Ground-state phase diagram of the Ising model on the ruby lattice

The infinite ruby lattice has sites (−1,−1), (2,−1), (1,1), (3,1), (−1,2), (1,3), repeated with periods (5,0) and (0,5), with metric R² = x² + xy + y². Each site has a spin σ = ±1, and H = Σ J σᵢσⱼ, counting each pair once, with couplings labelled by symmetry class.

class | R² | example | pairs per site
1 | 3 | (2,−1) to (1,1) | 1
2 | 4 | (1,1) to (3,1) | 1
3 | 7 | (4,−1) to (1,1) | 1
7 | 19 | (1,−2) to (3,1) | 2

Bound the ground-state energy per site, E₀, for all real J₁, J₂, J₃ and J₇.

With spatial averages C = ⟨σᵢσⱼ⟩, the energy per site is E = J₁C₁ + J₂C₂ + J₃C₃ + 2J₇C₇. An inequality that holds in every state of a small cluster can be averaged over all the cluster's symmetry images. That makes it a linear constraint on these moments in any configuration, periodic or not. Below, a, b, c, … are the values on a cluster's sites, in order, and brackets give the classes of their pairs.

On the right triangle a (2,−1), b (1,1), c (3,1) [ab in class 1; bc in 2; ac in 3], ⟨(a−b+c)²⟩ = 3 − 2C₁ − 2C₂ + 2C₃ ≥ 1, as the sum is odd, so L₁ = 1 − C₁ − C₂ + C₃ ≥ 0.
On the triangle a (4,−1), b (1,1), c (−1,2) [bc in 1; ab in 3; ac in 7], (a−b+c)² ≥ 1 gives L₂ = 1 − C₁ − C₃ + C₇ ≥ 0.
On the sites of L₂, (a+b−c)² ≥ 1 gives L₃ = 1 − C₁ + C₃ − C₇ ≥ 0.
On the sites of L₁, (b+c−a)² ≥ 1 gives L₄ = 1 − C₁ + C₂ − C₃ ≥ 0.
On (4,−1), (−1,2), (2,4) [all pairs in class 7], (a+b+c)² ≥ 1 gives L₅ = 1 + 3C₇ ≥ 0.
On (1,1), (3,1), (1,3) [all pairs in class 2], (a+b+c)² ≥ 1 gives L₆ = 1 + 3C₂ ≥ 0.
On the sites of L₁, (a+b−c)² ≥ 1 gives L₇ = 1 + C₁ − C₂ − C₃ ≥ 0.
On the sites of L₂, (b+c−a)² ≥ 1 gives L₈ = 1 + C₁ − C₃ − C₇ ≥ 0.
On the sites of L₂, (a+b+c)² ≥ 1 gives L₉ = 1 + C₁ + C₃ + C₇ ≥ 0.
On the sites of L₁, (a+b+c)² ≥ 1 gives L₁₀ = 1 + C₁ + C₂ + C₃ ≥ 0.
On (2,−1), (1,1), (4,2) [ab in 1; bc in a further class 6, with R² = 13; ac in 7], (b+c−a)² ≥ 1 gives 1 − C₁ − C₇ + C₆ ≥ 0. On a (2,−1), b (4,−1), c (1,1), d (3,1), e (1,3) [ac, bd in 1; ab, cd, ce, de in 2; ad, bc in 3; ae, be in 6], ⟨(c+d+e−a−b)²⟩ = 5 − 4C₁ + 8C₂ − 4C₃ − 4C₆ ≥ 1, so 1 − C₁ + 2C₂ − C₃ − C₆ ≥ 0. Adding these two cancels C₆ and leaves L₁₁ = 2 − 2C₁ + 2C₂ − C₃ − C₇ ≥ 0.
On (4,−1), (1,1), (2,4) [ab in 3; bc in 6; ac in 7], (b+c−a)² ≥ 1 gives 1 − C₃ − C₇ + C₆ ≥ 0. On a (2,−1), b (4,−1), c (1,1), d (3,1), e (1,3) [ac, bd in 1; ab, cd, ce, de in 2; ad, bc in 3; ae, be in 6], ⟨(c+d+e−a−b)²⟩ = 5 − 4C₁ + 8C₂ − 4C₃ − 4C₆ ≥ 1, so 1 − C₁ + 2C₂ − C₃ − C₆ ≥ 0. Adding these two cancels C₆ and leaves L₁₂ = 2 − C₁ + 2C₂ − 2C₃ − C₇ ≥ 0.
On (4,−1), (1,1), (2,4) [ab in 3; bc in 6; ac in 7], (a+b−c)² ≥ 1 gives 1 + C₃ − C₇ − C₆ ≥ 0. On a (2,−1), b (4,−1), c (1,1), d (3,1), e (1,3) [ac, bd in 1; ab, cd, ce, de in 2; ad, bc in 3; ae, be in 6], ⟨(a+b+c+d+e)²⟩ = 5 + 4C₁ + 8C₂ + 4C₃ + 4C₆ ≥ 1, so 1 + C₁ + 2C₂ + C₃ + C₆ ≥ 0. Adding these two cancels C₆ and leaves L₁₃ = 2 + C₁ + 2C₂ + 2C₃ − C₇ ≥ 0.
On (2,−1), (1,1), (4,2) [ab in 1; bc in 6; ac in 7], (a+b−c)² ≥ 1 gives 1 + C₁ − C₇ − C₆ ≥ 0. On a (2,−1), b (4,−1), c (1,1), d (3,1), e (1,3) [ac, bd in 1; ab, cd, ce, de in 2; ad, bc in 3; ae, be in 6], ⟨(a+b+c+d+e)²⟩ = 5 + 4C₁ + 8C₂ + 4C₃ + 4C₆ ≥ 1, so 1 + C₁ + 2C₂ + C₃ + C₆ ≥ 0. Adding these two cancels C₆ and leaves L₁₄ = 2 + 2C₁ + 2C₂ + C₃ − C₇ ≥ 0.

These enclose a polytope with 12 vertices. As E is linear, its least value at a vertex bounds E₀ from below.

vertex | k with Lₖ = 0 | C₁ | C₂ | C₃ | C₇ | E
I | 1, 2, 3, 4, 7, 8, 11, 12 | 1 | 1 | 1 | 1 | J₁ + J₂ + J₃ + 2J₇
II | 1, 3, 5, 6, 9, 10, 13 | 1/3 | −1/3 | −1 | −1/3 | (J₁ − J₂ − 3J₃ − 2J₇)/3
III | 2, 4, 5, 6, 7, 8, 12 | −1/3 | −1/3 | 1 | −1/3 | (3J₃ − J₁ − J₂ − 2J₇)/3
IV | 1, 3, 7, 8, 9, 10, 13, 14 | −1 | 1 | −1 | 1 | J₂ + 2J₇ − J₁ − J₃
V | 1, 2, 3, 4, 5, 6, 11 | 1 | −1/3 | −1/3 | −1/3 | (3J₁ − J₂ − J₃ − 2J₇)/3
VI | 1, 2, 5, 7 | 1/3 | 1 | 1/3 | −1/3 | (J₁ + 3J₂ + J₃ − 2J₇)/3
VII | 4, 6, 11, 12 | 1/3 | −1/3 | 1/3 | 1/3 | (J₁ − J₂ + J₃ + 2J₇)/3
VIII | 1, 5, 7, 9 | −1/3 | 1 | −1/3 | −1/3 | (3J₂ − J₁ − J₃ − 2J₇)/3
IX | 6, 10, 13, 14 | −1/3 | −1/3 | −1/3 | 1/3 | (2J₇ − J₁ − J₂ − J₃)/3
X | 5, 6, 7, 8, 9, 10, 14 | −1 | −1/3 | 1/3 | −1/3 | (J₃ − 3J₁ − J₂ − 2J₇)/3
XI | 3, 6, 8, 11, 12 | 1/9 | −1/3 | 1/9 | 1 | (J₁ − 3J₂ + J₃ + 18J₇)/9
XII | 3, 6, 8, 13, 14 | −1/9 | −1/3 | −1/9 | 1 | (18J₇ − J₁ − 3J₂ − J₃)/9

Periodic structures realize these:
I: σ = +1 everywhere.
II: σ = −1 only where x + y ≡ 1, 2 mod 5 (6-site cell).
III: σ = −1 only where x ≡ 2, 3 mod 5 (6-site cell).
IV: σ = −1 only where x ≡ 1, 3 mod 5 (6-site cell).
V: σ = −1 only where y ≡ 1, 2, 8, 9 mod 10 (12-site cell).
VI: σ = −1 only where y ≡ 1, 2, 3, 4 mod 10 (12-site cell).
VII: σ = −1 only where 2x + y ≡ 2, 3 mod 10 (12-site cell).
VIII: σ = −1 only where y ≡ 0 mod 2 (12-site cell).
IX: σ = −1 only at (−1,−3), (−1,−1), (1,1), (−1,2), (2,4), (3,6), with periods (5,0), (−5,10) (12-site cell).
X: σ = −1 only where y ≡ 1, 4, 7, 8 mod 10 (12-site cell).
XI: σ = −1 only where 2x + y ≡ 0, 7, 8 mod 15 (18-site cell).
XII: σ = −1 only at (2,−1), (4,−1), (1,1), (8,1), (−1,2), (4,2), (−1,4), (2,4), (1,8), with periods (5,5), (−5,10) (18-site cell).

As all 12 are realized, the bound is always exact. A realized vertex is a ground state wherever no adjacent vertex (in brackets) is lower, for example:
X: J₁ ≥ J₃ (II), J₁ + J₃ ≥ 0 (III), J₂ + 2J₇ ≥ J₃ (IV), J₁ + 2J₂ ≥ J₃ (VIII), J₁ + 2J₇ ≥ J₃ (IX), 2J₁ + 6J₇ ≥ J₃ (XII).
XI: 2J₁ + 3J₂ + 2J₃ ≥ 0 (I), 2J₃ ≥ J₁ + 6J₇ (III), 2J₁ ≥ J₃ + 6J₇ (V), J₁ + J₃ ≥ 6J₇ (VII), J₁ + J₃ ≤ 0 (XII).
XII: J₁ ≥ 2J₃ + 6J₇ (II), 3J₂ ≥ 2J₁ + 2J₃ (IV), J₁ + J₃ + 6J₇ ≤ 0 (IX), J₃ ≥ 2J₁ + 6J₇ (X), J₁ + J₃ ≥ 0 (XI).

The last table starts from the box in which each moment has its own range, and admits the Lₖ by cluster size. It counts the region's vertices and those that a structure realizes. The searches whose results were kept took 0.6 s.

inequalities | vertices | realized | relative volume
none | 16 | 2 | 10.4
up to 3 sites | 10 | 8 | 1.03
up to 5 sites | 12 | 12 | 1.00